A polyomino of 13 squares in the magnetic field B = 1.5

· · ■ · · ·
■ ■ ■ ■ ■ ■
■ ■ ■ ■ ■ ·
· ■ · · · ·

These unit squares have the origin at the picture's lower left corner. Bound the lowest eigenvalue λ₁ of the continuum (−i∇ − A)², with curl A = B and hard walls.

Bounds, including that on |A|, are rounded outwards (lower ones down, upper ones up). Percentages come from the printed bounds.

The flux is 1.5×13/2π = 3.10 quanta. Take A = B(−0.6y + 1.1, 0.4x − 1.2).

hull corner | A/B | squared
(0, 3) | (−0.7, −1.2) | 1.93
(0, 1) | (0.5, −1.2) | 1.69
(1, 0) | (1.1, −0.8) | 1.85
(2, 0) | (1.1, −0.4) | 1.37
(5, 1) | (0.5, 0.8) | 0.89
(6, 2) | (−0.1, 1.2) | 1.45
(6, 3) | (−0.7, 1.2) | 1.93
(3, 4) | (−1.3, 0) | 1.69
(2, 4) | (−1.3, −0.4) | 1.85

So |A| ≤ 1.39B, and by the triangle inequality no √λₙ moves faster than 1.39 per unit of B. If the bound so carried for level n exceeds Ritz value n − 1, Lehmann–Goerisch restores tight lower bounds below n. Each step thus spends at least one level. At B = 0, where Lehmann–Goerisch starts the chain from Liu's bound on a higher level, 2.5690 ≤ λ₁ ≤ 2.5693. Each row carries one bound to the next field, checks it against the Ritz value below it, and encloses λ₁ there.

at the old B | new B | carried bound | Ritz | λ₁
λ₂₄ ≥ 31.20 | 0.12 | (√31.20 − 0.1668)² ≥ 29.36 | λ₂₃ ≤ 29.14 | 2.570 to 2.572
λ₂₃ ≥ 28.85 | 0.14 | (√28.85 − 0.0278)² ≥ 28.55 | λ₂₂ ≤ 28.35 | 2.571 to 2.572
λ₂₂ ≥ 28.08 | 0.17 | (√28.08 − 0.0417)² ≥ 27.63 | λ₂₁ ≤ 27.30 | 2.572 to 2.573
λ₂₁ ≥ 27.04 | 0.2 | (√27.04 − 0.0417)² ≥ 26.60 | λ₂₀ ≤ 26.26 | 2.573 to 2.575
λ₂₀ ≥ 26.06 | 0.29 | (√26.06 − 0.1251)² ≥ 24.79 | λ₁₉ ≤ 24.52 | 2.579 to 2.580
λ₁₉ ≥ 24.34 | 0.33 | (√24.34 − 0.0556)² ≥ 23.79 | λ₁₈ ≤ 23.69 | 2.582 to 2.583
λ₁₈ ≥ 23.48 | 0.37 | (√23.48 − 0.0556)² ≥ 22.94 | λ₁₇ ≤ 22.76 | 2.585 to 2.587
λ₁₇ ≥ 22.54 | 0.42 | (√22.54 − 0.0695)² ≥ 21.88 | λ₁₆ ≤ 21.63 | 2.590 to 2.591
λ₁₆ ≥ 21.51 | 0.44 | (√21.51 − 0.0278)² ≥ 21.25 | λ₁₅ ≤ 21.11 | 2.592 to 2.594
λ₁₅ ≥ 20.95 | 0.51 | (√20.95 − 0.0973)² ≥ 20.06 | λ₁₄ ≤ 19.87 | 2.600 to 2.602
λ₁₄ ≥ 19.86 | 0.74 | (√19.86 − 0.3197)² ≥ 17.11 | λ₁₃ ≤ 17.01 | 2.636 to 2.637
λ₁₃ ≥ 16.95 | 0.77 | (√16.95 − 0.0417)² ≥ 16.60 | λ₁₂ ≤ 16.52 | 2.641 to 2.642
λ₁₂ ≥ 16.40 | 0.84 | (√16.40 − 0.0973)² ≥ 15.62 | λ₁₁ ≤ 15.49 | 2.655 to 2.656
λ₁₁ ≥ 15.42 | 0.9 | (√15.42 − 0.0834)² ≥ 14.77 | λ₁₀ ≤ 14.69 | 2.668 to 2.669
λ₁₀ ≥ 14.59 | 0.99 | (√14.59 − 0.1251)² ≥ 13.64 | λ₉ ≤ 13.57 | 2.688 to 2.690
λ₉ ≥ 13.44 | 1.11 | (√13.44 − 0.1668)² ≥ 12.24 | λ₈ ≤ 12.13 | 2.719 to 2.720
λ₈ ≥ 12.06 | 1.2 | (√12.06 − 0.1251)² ≥ 11.20 | λ₇ ≤ 11.08 | 2.744 to 2.745
λ₇ ≥ 11.01 | 1.23 | (√11.01 − 0.0417)² ≥ 10.73 | λ₆ ≤ 10.58 | 2.753 to 2.754
λ₆ ≥ 10.51 | 1.39 | (√10.51 − 0.2224)² ≥ 9.117 | λ₅ ≤ 8.913 | 2.803 to 2.804
λ₅ ≥ 8.853 | 1.5 | (√8.853 − 0.1529)² ≥ 7.966 | λ₄ ≤ 7.732 | 2.84122 to 2.84165

After 20 steps with 2051 quintic functions (9.5 s), 2.84122 ≤ λ₁ ≤ 2.84165, a width of 0.16% of the magnetic shift, which is about 2.84165 − 2.5690 = 0.27265. Also 3.930 ≤ λ₂ ≤ 3.932 and 5.490 ≤ λ₃ ≤ 5.493. The Landau bound λ₁ ≥ B reaches 53% of λ₁, and the diamagnetic bound, which is the field-free 2.5690, reaches 90%. Uncertified, the field-free state has the position covariance C ≈ [0.756, 0.031; 0.031, 0.164], so its shift B² det C/tr C ≈ 0.301 in the best linear gauge is 1.10 times the true one.